Temple's bound with a proved gap for a C₈H₆ hydrocarbon with one triangle and one pentagon in the Hubbard model

The molecule is C₈H₆, with the SMILES C=C1C=C2C=C2C1=C. Its eight carbons, numbered in that order, have one π orbital each, and the nine bonds are 1–2–…–8, 2–7 and 4–6. The Hamiltonian is H = −t Σ hᵢⱼ + U Σ nᵢ↑nᵢ↓, where hᵢⱼ = Σσ (c†ᵢσ cⱼσ + h.c.) hops along a bond. Here t = 1 and U = 0.5, so energies are in units of t.

With eight π electrons and total spin 1, this finite lattice model has 2,352 multiplets, with energies E₀ ≤ E₁ ≤ …. We bound E₀ from both sides, using only products of the Hamiltonian with vectors.

Bounds are rounded outwards: lower ones (including Temple's ρ) down, and upper ones (the mean energies) up. Differences and percentages come from the printed numbers.

Temple's inequality says that a state with mean energy m and variance σ² gives E₀ ≥ m − σ²/(ρ − m), provided that m < ρ ≤ E₁. It follows from ⟨(H − E₀)(H − ρ)⟩ ≥ 0. A Ritz value for E₁ is an upper bound, so it can't serve as ρ. But the repulsion is positive, so no level Eⱼ falls as U grows, and at U = 0 all are known. The Hückel levels are −2.5240, −1.5210, −1, −0.1618, 0.4644, 1, 1.6828 and 2.0596. Listing their occupations from the lowest up, the free triplets begin:

level | occupations | energy
E₀ | 22211 | −9.7874
E₁ | 222101 | −9.2518
E₂ | 22121 | −8.9492
E₃ | 222011 | −8.6256
E₄ | 2221001 | −8.5690
E₅ | 21221 | −8.4282

The free E₁ gives ρ = −9.252, but at U = 0.5 the best trial state has m = −8.9015878, which is above it. So start from E₃ ≥ −8.626 and raise U in steps, with the start and the steps planned from the numerical low spectrum up to the final U. Eⱼ ≥ x means that at most j levels lie below x, so finding i of them in a window under x leaves at most j − i below the window, there and at all larger U. Residuals verify each value to 10⁻⁴ (<0.01 s in all, without the planning).

U | known | eigenvalues found below that | conclusion
0.15 | E₃ ≥ −8.626 | −8.6747 | E₂ ≥ −8.675
0.3 | E₂ ≥ −8.675 | −8.7142 | E₁ ≥ −8.715

So ρ = −8.715 is valid at U = 0.5, whereas such a chain from E₂ is estimated to end near −8.98. The trial states are Lanczos vectors grown from the free ground triplet, which has Σ⟨nᵢ↑nᵢ↓⟩ = 0.172 + 0.264 + 0.250 + 0.195 + 0.139 + 0.200 + 0.319 + 0.292 = 1.831, and so m ≈ −9.7874 + 0.5×1.831. The tridiagonal matrix begins with −8.87, −3.25, −3.74, −1.72, 0.60 on its diagonal and 0.37, 2.01, 2.60, 4.00 beside it. Lehmann's bound is Temple's for the vector of the same Krylov space that makes it highest. Widths are shares of the 0.0306 that m gains in all.

Lanczos steps | m ≥ E₀ | σ² | ρ − m | Temple | width | Lehmann | width
0 | −8.871 | 0.137 | 0.156 | −9.75 | 2873% | −9.75 | 2873%
1 | −8.8958 | 0.0172 | 0.1808 | −8.991 | 311% | −8.981 | 278%
2 | −8.8997 | 0.00586 | 0.1847 | −8.932 | 106% | −8.923 | 76%
3 | −8.9007 | 0.00292 | 0.1857 | −8.917 | 53% | −8.9099 | 30%
4 | −8.9012 | 0.00107 | 0.1862 | −8.9070 | 19% | −8.9047 | 11%
6 | −8.90150 | 0.000334 | 0.18650 | −8.9033 | 5.9% | −8.90233 | 2.7%
8 | −8.90157 | 0.000071 | 0.18657 | −8.90196 | 1.3% | −8.90177 | 0.65%
10 | −8.9015878 | 0.0000135 | 0.1865878 | −8.901661 | 0.24% | −8.901628 | 0.13%

Taking E₀ ≈ −8.9015878, after one step the upper bound is off by 0.0058 and Temple's by 0.089. The inequality allows the admixed states to sit at ρ, 0.187 above E₀, while their typical excitation energy σ²/(m − E₀) is 0.0172/0.0058 ≈ 3.0. The numerical E₁ ≈ −8.369 in place of ρ would narrow Temple's last bracket by a factor of 2.85. Temple's last bound is −8.901661, and Lehmann's best gives −8.901628 ≤ E₀ ≤ −8.9015878. This triplet is nondegenerate, with the next at least 0.1865878 higher.